Three qubits on a triangle with antisymmetric exchange, and two modes with transverse coupling

With Pauli matrices X, Y, Z and untruncated oscillators a and b, in units of a's quantum,
H = 0.5(Z₁ + Z₂ + Z₃) + 0.25(X₁Z₂ − Z₁X₂ − X₁Z₃ + Z₁X₃ + X₂Z₃ − Z₂X₃) + a†a + b†b + 0.4X₂(a + a†) + 0.3(X₁ + X₂ + X₃)(b + b†).
Bound the ground energy E from below, by sums of squares and by constraints on the ground state's moments.

Bounds are rounded outwards (lower ones down, upper ones up). Gaps and percentages come from the printed numbers, unless stated otherwise.

H is real. A Ritz state with up to 10 quanta gives E ≤ −1.78154276, which is S ≈ 0.282 below the uncoupled level at −1.500. Dropping the squares A†A with A = 0.4X₂ + a and A†A with A = 0.3(X₁ + X₂ + X₃) + b leaves −0.43 + 0.5(Z₁ + Z₂ + Z₃) − 0.18(X₁X₂ + X₁X₃ + X₂X₃) + 0.25(X₁Z₂ − Z₁X₂ − X₁Z₃ + Z₁X₃ + X₂Z₃ − Z₂X₃), so E ≥ −1.9873, a gap of 0.73 S.

Any other squares A†A may be dropped too, if what remains acts on the qubits alone. Letting A combine a, a†, b, b† and qubit operators of the same symmetry gives −1.7940, closing 94% of that gap. Further terms in A, the best pair first, with the runners-up in brackets:
Z₂a and Z₂a†: −1.7874, 97% closed (in their place, the pair with Z₁Z₂a would reach about −1.7881 and that with Z₂Z₃a −1.7881).
X₁X₂b and X₁X₂b†: −1.7834, 99% closed (in their place, the pair with X₂X₃b would reach about −1.7834 and that with X₁X₃b −1.7835).

Pruned and rounded, such a certificate is H = R + Σ Qᵢⱼvᵢ†vⱼ, with Q positive semidefinite and given by its lower triangle:
v = (X₁, iY₁, X₂, iY₂, X₃, iY₃, a, b, b†, Z₂a, Z₂a†),
Q = [0.137; −0.096, 0.093; 0.052, −0.022, 0.207; −0.024, 0.035, −0.165, 0.25; 0.136, −0.096, 0.052, −0.024, 0.137; −0.096, 0.092, −0.022, 0.035, −0.096, 0.093; 0, 0, 0, 0, 0, 0, 0.001; 0.243, −0.069, 0.254, −0.061, 0.243, −0.069, 0, 0.928; 0.057, −0.069, 0.046, −0.061, 0.057, −0.069, 0, 0, 0.072; 0.004, 0.012, −0.059, 0.341, 0.004, 0.012, 0, 0.03, 0.001, 0.97; −0.004, 0.012, −0.059, 0.059, −0.004, 0.012, 0, −0.001, −0.03, 0, 0.029].
Expanding reproduces H's terms with oscillators, for example:
X₂a: 0.341 + 0.059 = 0.4
X₁b: 0.243 + 0.057 = 0.3
X₂b: 0.254 + 0.046 = 0.3
X₃b: 0.243 + 0.057 = 0.3
a†a: 0.001 + 0.97 + 0.029 = 1
b†b: 0.928 + 0.072 = 1
iY₂a: 0.059 − 0.059 = 0
iY₁b: 0.069 − 0.069 = 0
iY₂b: 0.061 − 0.061 = 0
iY₃b: 0.069 − 0.069 = 0
What remains is R = −1.018 + 0.308(Z₁ + Z₃) + 0.17Z₂ − 0.104(X₁X₂ + X₂X₃) + 0.25(X₁Z₂ − Z₁X₂ − X₁Z₃ + Z₁X₃ + X₂Z₃ − Z₂X₃) − 0.07(Y₁Y₂ + Y₂Y₃) − 0.272X₁X₃ − 0.184Y₁Y₃, whose lowest eigenvalue gives E ≥ −1.822. This short version closes 80% of the first gap.

Allowing every A that is linear in the oscillators is the same as minimizing ⟨H⟩ over moments of degree 2 with all ⟨A†A⟩ ≥ 0, and gives −1.781554. An eigenstate also has ⟨[H, O]⟩ = 0, which that optimum violates. Of the most violated cases, these four gain most, with shares from unrounded bounds:
[H, X₁a²] = −0.8X₁X₂a − 2X₁a² + iY₁a² − 0.5i(Y₁X₂a² − Y₁X₃a²) has the mean −0.0063. Imposed alone, it closes 29% of what is left.
[H, X₃a²] = −0.8X₂X₃a − 2X₃a² + iY₃a² − 0.5i(X₁Y₃a² − X₂Y₃a²) has the mean 0.0063. Imposed alone, it closes 29% of what is left.
[H, Y₂Y₃a] = 0.4iZ₂Y₃ − i(X₂Y₃a + Y₂X₃a) − Y₂Y₃a − 0.5i(X₁X₂Y₃a − X₁Y₂X₃a − Z₁Y₂Z₃a + Z₁Z₂Y₃a) + 0.8i(Z₂Y₃a² + Z₂Y₃a†a) + 0.6i(Y₂Z₃ab + Y₂Z₃b†a + Z₂Y₃ab + Z₂Y₃b†a) has the mean −0.0022. Imposed alone, it closes 11% of what is left.
[H, Y₁Y₂a] = 0.4iY₁Z₂ − i(X₁Y₂a + Y₁X₂a) − Y₁Y₂a − 0.5i(X₁Y₂X₃a − Y₁X₂X₃a − Y₁Z₂Z₃a + Z₁Y₂Z₃a) + 0.8i(Y₁Z₂a² + Y₁Z₂a†a) + 0.6i(Y₁Z₂ab + Y₁Z₂b†a + Z₁Y₂ab + Z₁Y₂b†a) has the mean 0.0022. Imposed alone, it closes 11% of what is left.
A ground state has ⟨O†[H, O]⟩ ≥ 0 as well, since O cannot lower its energy. The cases that limit the fourth moments are
O = a²: ⟨0.8X₂a†²a + 2a†²a²⟩ ≤ 0.
O = ab: ⟨0.3(X₁a†b†a + X₂a†b†a + X₃a†b†a) + 0.4X₂a†b†b + 2a†b†ab⟩ ≤ 0.
O = b²: ⟨0.6(X₁b†²b + X₂b†²b + X₃b†²b) + 2b†²b²⟩ ≤ 0.

In the table O runs over the products whose commutator fits the degree, and ⟨Oᵢ†[H, Oⱼ]⟩ is a positive matrix. A row keeps the bound from a subset of its constraints if that came out higher.
constraints | moments | lower bound | gap/S | time
degree 2: squares | 491 | −1.781554 | 4.0e-5 | 0.2 s
and [H, O] | 491 | −1.78154374 | 3.5e-6 | 0.2 s
and O†[H, O] | 491 | −1.78154349 | 2.6e-6 | 2 s
degree 4: squares alone | 2263 | −1.781554 | 4.0e-5 | 20 s
and O†[H, O] for O = a², ab, b² | 2263 | −1.78154364 | 3.1e-6 | 20 s
and [H, O] | 2263 | −1.78154295 | 6.7e-7 | 30 s
and O†[H, O] | 2263 | −1.78154295* | 6.7e-7 | 400 s
*Proved, but the solver was too inaccurate to tell whether these constraints give more.
Squares of degree 4 alone gain nothing, as their quartic terms cannot cancel. The solver's residuals are bounded with the ground state's ‖aᵏψ‖ ≤ 0.4ᵏ and ‖bᵏψ‖ ≤ 0.9ᵏ, which follow from taking those powers for O. Maximizing ⟨H⟩ under the last row's constraints gives E ≤ −1.78055 with no trial state.

With ⟨H⟩ held below the Ritz bound, the sixth row encloses these moments of the equal mixture of ground states:
moment | first row's optimum (uncertified) | proved
⟨Z₁⟩ | −0.894 | [−0.8944, −0.8943]
⟨Z₂⟩ | −0.797 | [−0.7965, −0.7964]
⟨Z₃⟩ | −0.894 | [−0.8944, −0.8943]
⟨X₁Z₂⟩ | 0.008 | [0.0076, 0.0077]
⟨Z₁X₂⟩ | −0.007 | [−0.0072, −0.0071]
⟨X₁Z₃⟩ | 0.038 | [0.0377, 0.0378]
⟨Z₁X₃⟩ | −0.038 | [−0.0378, −0.0377]
⟨X₂Z₃⟩ | 0.007 | [0.0071, 0.0072]
⟨Z₂X₃⟩ | −0.008 | [−0.0077, −0.0076]